Delsarte–Yudin bounds for 128 particles on the sphere S⁵ with the Yukawa repulsion exp(−4r)/r

N = 128 classical particles lie on the unit sphere in ℝ⁶, and r is the chord between two. The energy E sums exp(−4r)/r over all 8128 pairs, and E₀ is its minimum.

Bounds are rounded outwards (lower ones down, upper ones up). Gaps come from the printed bounds, and shares of the gap are rounded so that they add up.

Write exp(−4r)/r as f(t), with t = x·y = 1 − r²/2. The zonal polynomials of S⁵ are P₁ = t, P₂ = (6t² − 1)/5, P₃ = (8t³ − 3t)/5, P₄ = (80t⁴ − 48t² + 3)/35, P₅ = (24t⁵ − 20t³ + 3t)/7, P₆ = (112t⁶ − 120t⁴ + 30t² − 1)/21, … By the addition theorem, each structure factor S_k = 1 + (1/64) Σ_pairs P_k(t) is a sum of squares. For h = Σ c_k P_k,
E = 8192 c₀ − 64 h(1) + Σ_pairs (f − h) + 64 Σ_(k≥1) c_k S_k,
so E₀ ≥ 8192 c₀ − 64 h(1) if h ≤ f and c₁, c₂, … ≥ 0.

Where should h touch f? The uniform moments are ⟨t^j⟩ = 0, 1/6, 0, 1/16, 0, 1/32, 0, 7/384, … If S₁ to S_m vanished, a particle's 127 partners would have Σ t^j = 128⟨t^j⟩ − 1 = −1, 61/3, −1, 7, −1, 3, −1, 4/3, … up to j = m. Rule m, the Gauss or Radau quadrature for these sums, puts w partners at each root t of a polynomial. As f's derivatives are nonnegative, its Hermite interpolant there is an h ≤ f. Each has c_k ≥ 0, and proves E₀ ≥ 64 Σ w f. The last column is the rule's own 1 + Σ w P_(m+1)(t), which no real configuration can make negative. All entries are calculated from the unrounded t and w.
m | polynomial | t (w) | f(t) | lower bound | S_(m+1)
1 | 127t + 1 | −0.008 (127) | 0.002407 | 19.5 | −24
2 | (t + 1)(189t − 29) | −1 (17.76), 0.153 (109.24) | 0.0001677, 0.004219 | 29.6 | −26
3 | 363t² + 15t − 58 | −0.421 (61.47), 0.380 (65.53) | 0.0006994, 0.01043 | 46.4 | −8.5
4 | (t + 1)(232t² − 43t − 29) | −1 (4.38), −0.273 (72.23), 0.458 (50.39) | 0.0001677, 0.001060, 0.01493 | 53.10 | −8.5
5 | 808t³ + 120t² − 273t − 15 | −0.635 (25.07), −0.054 (67.56), 0.540 (34.37) | 0.0003996, 0.002069, 0.02252 | 59.12 | −2.7
6 | (t + 1)(430t³ − 24t² − 129t + 3) | −1 (1.27), −0.532 (33.72), 0.023 (62.32), 0.565 (29.69) | 0.0001677, 0.0005196, 0.002670, 0.02569 | 60.604 | −1.1
7 | 510t⁴ + 350t³ − 201t² − 105t + 6 | −0.845 (4.55), −0.465 (35.38), 0.052 (58.67), 0.571 (28.4) | 0.0002397, 0.0006206, 0.002949, 0.02660 | 60.895 | 3.4
At m = 8, the rule has a root outside (−1, 1). Rule 7 has S₉ = 3.5, S₁₀ = −1.6, S₁₁ = −0.33, S₁₂ = 2.0, S₁₃ = 1.1.

For an explicit h of degree 5, round the nodes to −0.6, −0.6, −0.1, −0.1, 0.5, 0.5 (doubled where h is tangent). Calculated unrounded and shown to 6 decimals, f's divided differences are
order 0: 0.000436, 0.000436, 0.001787, 0.001787, 0.018316, 0.018316
order 1: 0.001112, 0.002701, 0.005632, 0.027548, 0.091578
order 2: 0.003178, 0.005861, 0.036527, 0.106718
order 3: 0.005364, 0.027878, 0.116985
order 4: 0.020467, 0.081006
order 5: 0.055035
h = 0.000436 + 0.001112(t + 0.6) + 0.003178(t + 0.6)² + 0.005364(t + 0.6)²(t + 0.1) + 0.020467(t + 0.6)²(t + 0.1)² + 0.055035(t + 0.6)²(t + 0.1)²(t − 0.5)
= 0.002416 + 0.007107t + 0.010474t² + 0.029065t³ + 0.069999t⁴ + 0.055035t⁵
= 0.008536 + 0.028326 P₁ + 0.043728 P₂ + 0.04683 P₃ + 0.030625 P₄ + 0.016052 P₅.
Here f − h = (t + 0.6)²(t + 0.1)²(t − 0.5)² f⁽⁶⁾(ξ)/720 ≥ 0, h(1) = 0.1741 and E₀ ≥ 58.7.

Rule 7 violates S₁₀ ≥ 0. Linear programs go further, with h ≤ f proved in interval arithmetic.
degree | k > 7 held at S_k ≈ 0 | nearest shells t (w) with w ≥ 0.01, uncertified | lower bound | next S_k ≤ −0.002 (k ≤ 24) | seconds
10 | 10 | −0.431 (33.17), 0.059 (57.35), 0.572 (28.21) | 60.925 | S₁₁ = −1.7 | 0.06
11 | 10, 11 | −0.268 (22.17), 0.08 (51.68), 0.574 (27.79) | 60.976 | – | 0.06

The best of 1000 numerical descents has, numerically, 37 kinds of site, with t from −1 to 0.725. Its verified energy gives 60.976 ≤ E₀ ≤ 61.474. Random positions average 101.31, so the correlation energy (the amount that the upper bound saves) is 39.84. Relative to the correlation energy, the gap is 105% at degree 1, 80% at 2, 38% at 3, 21% at 4, 5.9% at 5, 2.2% at 6, 1.5% at 7, 1.4% at 10 and 1.3% at 11.

Of the remaining gap of 0.498, Σ (f − h) supplies 79.6% (all shares are uncertified, and from unrounded values). Here the trial's pairs are assigned to the relaxed optimum's nearest shell in t:
r | partners, relaxed | partners, trial | share of gap
0.923 | 27.8 | 29.55 | 64.3%
1.356 | 51.7 | 58.06 | 11.8%
1.592 | 22.2 | 9.63 | 0.2%
1.773 | 23.6 | 28.69 | 0.9%
1.966 | 1.78 | 1.08 | 2.4%
The S_k supply 20.4%. Forbidding P_k at degree 11 adds the last column to the relative gap. A 0 means zero within the solvers' tolerance.
k | c_k | relaxed S_k | trial S_k | share of gap | loss
1 | 0.0329 | 0 | 1.1×10⁻⁵ | under 0.1% | 140%
2 | 0.0560 | 0 | 0.00012 | 0.1% | 95%
3 | 0.0652 | 0 | 0.00058 | 0.5% | 67%
4 | 0.0571 | 0 | 0.0021 | 1.6% | 33%
5 | 0.0382 | 0 | 0.0029 | 1.4% | 17%
6 | 0.0183 | 0 | 0.030 | 7.1% | 3.6%
7 | 0.00488 | 0 | 0.059 | 3.7% | 0.42%
8 | 0 | 4.0 | 4.8 | 0% | 0
9 | 0 | 1.8 | 0.11 | 0% | 0
10 | 0.000895 | 0 | 0.45 | 5.2% | 0.15%
11 | 0.000836 | 0 | 0.076 | 0.8% | 0.13%

No slack term can exceed the gap, so a ground state has every r ≥ 0.34 (by interval bounds on the last f − h; the trial's least is 0.741) and S₁ ≤ 0.498/(64c₁) ≤ 0.24, or |Σx| ≤ 5.6.